An off-centre donor in a flat parabolic dot

The confinement has ω_x = 1 and ω_y = 1. In effective atomic units and without spin, H = ½p² + ½(x − 2)² + ½y² − 1/r. Enclose E, the lowest level with odd parity under y → −y, in the 2D continuum.

Bounds, including intermediate ones, are rounded outwards (lower ones down, upper ones up), and each ε up to which W ≥ 0 is proved is rounded down. Gaps and percentages come from the printed numbers.

Expanded, H = H₀ − 1/r with H₀ = ½p² + ½r² − 2x + 2. Its normal modes have Ω = 1 along x; Ω = 1 along y, with one quantum of 1 for the odd parity. So its spectrum in the sector starts at E₀ = 2.

Dropping the harmonic terms leaves the Coulomb level n = 3/2, so E ≥ −2/9. Giving 0.205p² to the attraction puts its level n = 3/2 at −(2/9)/0.41. Then H₀ − 0.205p² starts at 2·√0.59 ≥ 1.5362. Together, E ≥ 0.9941. From above, the trial function r e^(−λr) with n, abs(m) = 3/2, 1 has ⟨H⟩ = 0.5λ² − (2/3)λ + 2 + 2.5/λ², and λ = 1.7 gives E ≤ 3.1768.

To prove E ≥ ε, show that H − ε has no negative eigenvalue. For a share t of the kinetic energy, write H − ε = [t(p² + λ²)/2 − 1/r] + W. The bracket is diagonal in the Sturmians, which are Coulomb functions with the common exponent λ and ⟨1/r⟩ = 1. Its entries are tλn − 1, with n = radial nodes + |m| + ½, so only the first few are negative. If W ≥ 0, then W ≥ WP(PWP)⁻¹PW for any projector P (Aronszajn), and with P on a few Sturmians that leaves a finite matrix. For one function φ, with w = ⟨s, Wφ⟩ on each Sturmian s, the determinant changes sign, so that one negative eigenvalue is lifted, if ⟨φ, Wφ⟩ + Σw²/(tλn − 1) < 0. Sturmians left out of a table have w = 0.

Take t = 0.202, λ = 2.2 and ε = 1.29. Then H₀ − 0.101p² starts at 2·√0.798 ≥ 1.7866. That is at least ε + tλ²/2 = 1.77884, so W ≥ 0. For the single Sturmian φ with n, abs(m) = 3/2, 1,
  Wφ = [2.6334/r − 1.71 + ½r² − 2x]φ.
The table has each operator's element between s and φ at λ = 1. By scaling, w is their sum with the weights −1.71/2.2 ≈ −0.77727, 0.5/2.2³ ≈ 0.046957 and −2/2.2² ≈ −0.41322, plus 2.6334 for s = φ.
s (n, abs(m)) | overlap | r² | x | w | tλn − 1 | w²/(tλn − 1)
3/2, 1 | 3/2 | 15/2 | 0 | 1.820 | −0.3334 | −9.935
5/2, 1 | −√3/2 | −15√3/2 | 0 | 0.06315 | 0.111 | 0.03593
5/2, 2 | 0 | 0 | 5√3/4 | −0.8946 | 0.111 | 7.210
7/2, 1 | 0 | 15√6/4 | 0 | 0.4313 | 0.5554 | 0.3349
7/2, 2 | 0 | 0 | −√15/4 | 0.4001 | 0.5554 | 0.2882
9/2, 1 | 0 | −3√10/4 | 0 | −0.1114 | 0.9998 | 0.012
The last column and ⟨φ, Wφ⟩ = 1.820 add up to −0.23 < 0. That lifts the bracket's only negative entry, so E ≥ 1.29.

Now P takes all Sturmians with n ≤ N. The upper bound is Rayleigh–Ritz's in the same shells, with its own λ, and both are checked in interval arithmetic.
N | functions | λ | t | lower | upper | gap/binding | seconds, given λ
3/2 | 1 | 2.2 | 0.202 | 1.29 | 3.2 | 3.9 | 0.01
5/2 | 3 | 2.2 | 0.165 | 1.428 | 2.24 | 1.7 | 0.02
7/2 | 6 | 2.4 | 0.134 | 1.475 | 1.83 | 0.72 | 0.02
11/2 | 15 | 2.4 | 0.1268 | 1.5036 | 1.561 | 0.12 | 0.02
15/2 | 28 | 2.4 | 0.1258 | 1.50730 | 1.5145 | 0.015 | 0.03
21/2 | 55 | 3 | 0.08906 | 1.508065 | 1.50826 | 4.0e-4 | 0.04
29/2 | 105 | 4 | 0.05457 | 1.5080952 | 1.5080995 | 8.7e-6 | 0.1
41/2 | 210 | 5 | 0.036 | 1.508098343 | 1.508098354 | 2.2e-8 | 0.08
The binding energy obeys 0.491901646 ≤ E₀ − E ≤ 0.491901657, and relative gaps use its lower end. The earlier lower bounds fall short of the best upper one by 352% (free atom), 104% (shared kinetic energy) and 44% (one-function projection).

Keeping only the lowest angular momenta, at N = 21/2 and the same λ, with t searched afresh:
max abs(m) | its weight in ψ at N = 41/2 (uncertified) | lower | upper
1 | 0.2748 | 1.22 | 3.1
2 | 0.3861 | 1.414 | 2.15
3 | 0.2271 | 1.485 | 1.75
4 | 0.0837 | 1.5039 | 1.586
5 | 0.0225 | 1.5074 | 1.529

At N = 21/2 and λ = 3, a small t leaves more Sturmians with tλn < 1, and a large t makes W ≥ 0 fail sooner:
t | 1/(tλ) | W ≥ 0 is proved up to ε = | lower
0.009 | 37.0 | 1.9504 | none found
0.02 | 16.7 | 1.8898 | none found
0.05 | 6.67 | 1.7243 | 1.5011
0.08906 | 3.74 | 1.50809 | 1.508065
0.17 | 1.96 | 1.0570 | 1.056

The best Ritz function's moments (uncertified), with the first trial's in brackets, are ⟨1/r⟩ ≈ 0.527 (1.13), ⟨x²⟩ ≈ 3.66 (0.433), ⟨y²⟩ ≈ 1.41 (1.30) and ⟨x⟩ ≈ 1.77 (0).

Other levels, bounded the same way:
sector | level | lower | upper | level − E ≥ | ≤
even in y | 1 | −0.10014 | −0.10013 | −1.60824 | −1.60822

The sector's lowest level of H + gx is concave in g, and its slope is the mean ⟨x⟩. So the chords between lower bounds at ±g and E ≤ 1.508098354 enclose that mean.
g | lower at g | lower at −g | mean ≥ | ≤
0.6 | 2.359215465 | 0.239780872 | 1.41 | 2.12
0.06 | 1.611979872 | 1.399988936 | 1.731 | 1.802
0.006 | 1.518676869 | 1.497477532 | 1.7630 | 1.7702